Three different atoms in a one-dimensional trap

Atoms A, B and C of masses 1, 3 and 3 move on a continuous line, each in a harmonic trap with ħ = ω = 1. Pairs repel by gδ(x − x′), with g(AB) = 5, g(AC) = 0.5 and g(BC) = 2. E is the lowest level of even parity of the internal motion, without the centre of mass's ½.

Bounds are rounded outwards (lower ones down, upper ones up). Gaps come from the printed numbers.

In mass-scaled coordinates this is a plane oscillator, where a pair of reduced mass μ makes a δ line of strength γ = g√μ: 5√(3/4) = 4.3301 for AB, 0.5√(3/4) = 0.43301 for AC and 2√(3/2) = 2.4495 for BC. Each ordering fills a wedge of angle φ, with cos²φ = (3/4) × (3/4)/1² = 9/16 (41.410°) for BAC, cos²φ = (3/4) × (3/2)/3² = 1/8 (69.295°) for ABC and cos²φ = (3/4) × (3/2)/3² = 1/8 (69.295°) for ACB. Free levels are 1, 3, 3, 3, 5, 5, 5, 5, …, and hard cores on all three pairs give 1 + 180°/69.295° in ABC, so 1 ≤ E ≤ 3.598.

In the free state with (0, 0) quanta along and across AB, √π V = 4.3301 + 0.43301 + 2.4495 ≈ 7.213, so first order estimates 1 + 7.213/√π = 5.069, beyond even the hard-core value.

Weinstein weakens each line by letting it act on only n Hermite modes. With G their free resolvent, each negative eigenvalue of 1/γ + G(ε) is a level lifted above ε. Take ε = 2.21 and the mode exp(−x²/2), which leaves 1.71 for the motion across. On one line G = Γ(−0.605)/2Γ(−0.105) = 0.18177. Between lines √π G = Σⱼ C(2j, j) 4⁻ʲ cos²ʲφ/(2j + 1 − ε):
AB and AC: −1/1.21 + (9/32)/0.79 + (243/2048)/2.79 + 0.0556/4.79 + 0.0274/6.79 + …, so the whole series gives G = −0.23102
AB and BC: −1/1.21 + (1/16)/0.79 + (3/512)/2.79 + (5/8192)/4.79 + 6.68×10⁻⁵/6.79 + …, so G = −0.42037
AC and BC: −1/1.21 + (1/16)/0.79 + (3/512)/2.79 + (5/8192)/4.79 + 6.68×10⁻⁵/6.79 + …, so G = −0.42037.
On AB, AC and BC, 1/γ + G = [[0.23094 + 0.18177, −0.23102, −0.42037], [−0.23102, 2.30940 + 0.18177, −0.42037], [−0.42037, −0.42037, 0.40825 + 0.18177]], with eigenvalues −0.0083, 0.913 and 2.59. Of one free level under 2.21, none can stay, so E ≥ 2.21. At 2.26, [[0.458, −0.198, −0.399], [−0.198, 2.536, −0.399], [−0.399, −0.399, 0.635]] lifts zero of one, too few.

Rayleigh–Ritz with polynomials in each wedge's polar coordinates gives upper bounds. Gaps are relative to the shift from 1, about 1.49.
n | trial functions | lower | upper | gap | time
1 | 7 | 2.21 | 2.56 | 23% | 0.13 s
2 | 19 | 2.466 | 2.497 | 2.1% | 0.15 s
4 | 61 | 2.4898 | 2.4950 | 0.35% | 0.18 s
8 | 127 | 2.4936 | 2.4950 | 0.094% | 0.26 s
16 | 271 | 2.49457 | 2.49497 | 0.027% | 0.50 s
32 | 433 | 2.49483 | 2.49497 | 0.0094% | 1.3 s
So 2.49483 ≤ E ≤ 2.49497. Eight modes give 1.828 without AB (whose trial ⟨V⟩ is 0.140), 2.295 without AC (whose trial ⟨V⟩ is 0.159) and 1.882 without BC (whose trial ⟨V⟩ is 0.226).

The same methods enclose the other low levels of this symmetry.
level | free | bounds (lower at n = 8) | all cores hard
second | 3 | [3.303642, 3.303700] | 1 + 180°/69.295° ≈ 3.598 in ACB
third | 3 | [4.041097, 4.041131] | 1 + 180°/41.410° ≈ 5.347 in BAC
fourth | 3 | [4.3751, 4.3790] | 3 + 180°/69.295° ≈ 5.598 in ABC
fifth | 5 | [5.26963, 5.26977] | 3 + 180°/69.295° ≈ 5.598 in ACB
sixth | 5 | [5.523069, 5.523102] | 1 + 360°/69.295° ≈ 6.195 in ABC

Scaling all couplings:
g(AB), g(AC), g(BC) | lower at n = 16 | upper
0.5, 0.05, 0.2 | 1.352977 | 1.352993
2.5, 0.25, 1 | 2.10892 | 2.10920
10, 1, 4 | 2.83351 | 2.83385
50, 5, 20 | 3.382747 | 3.382822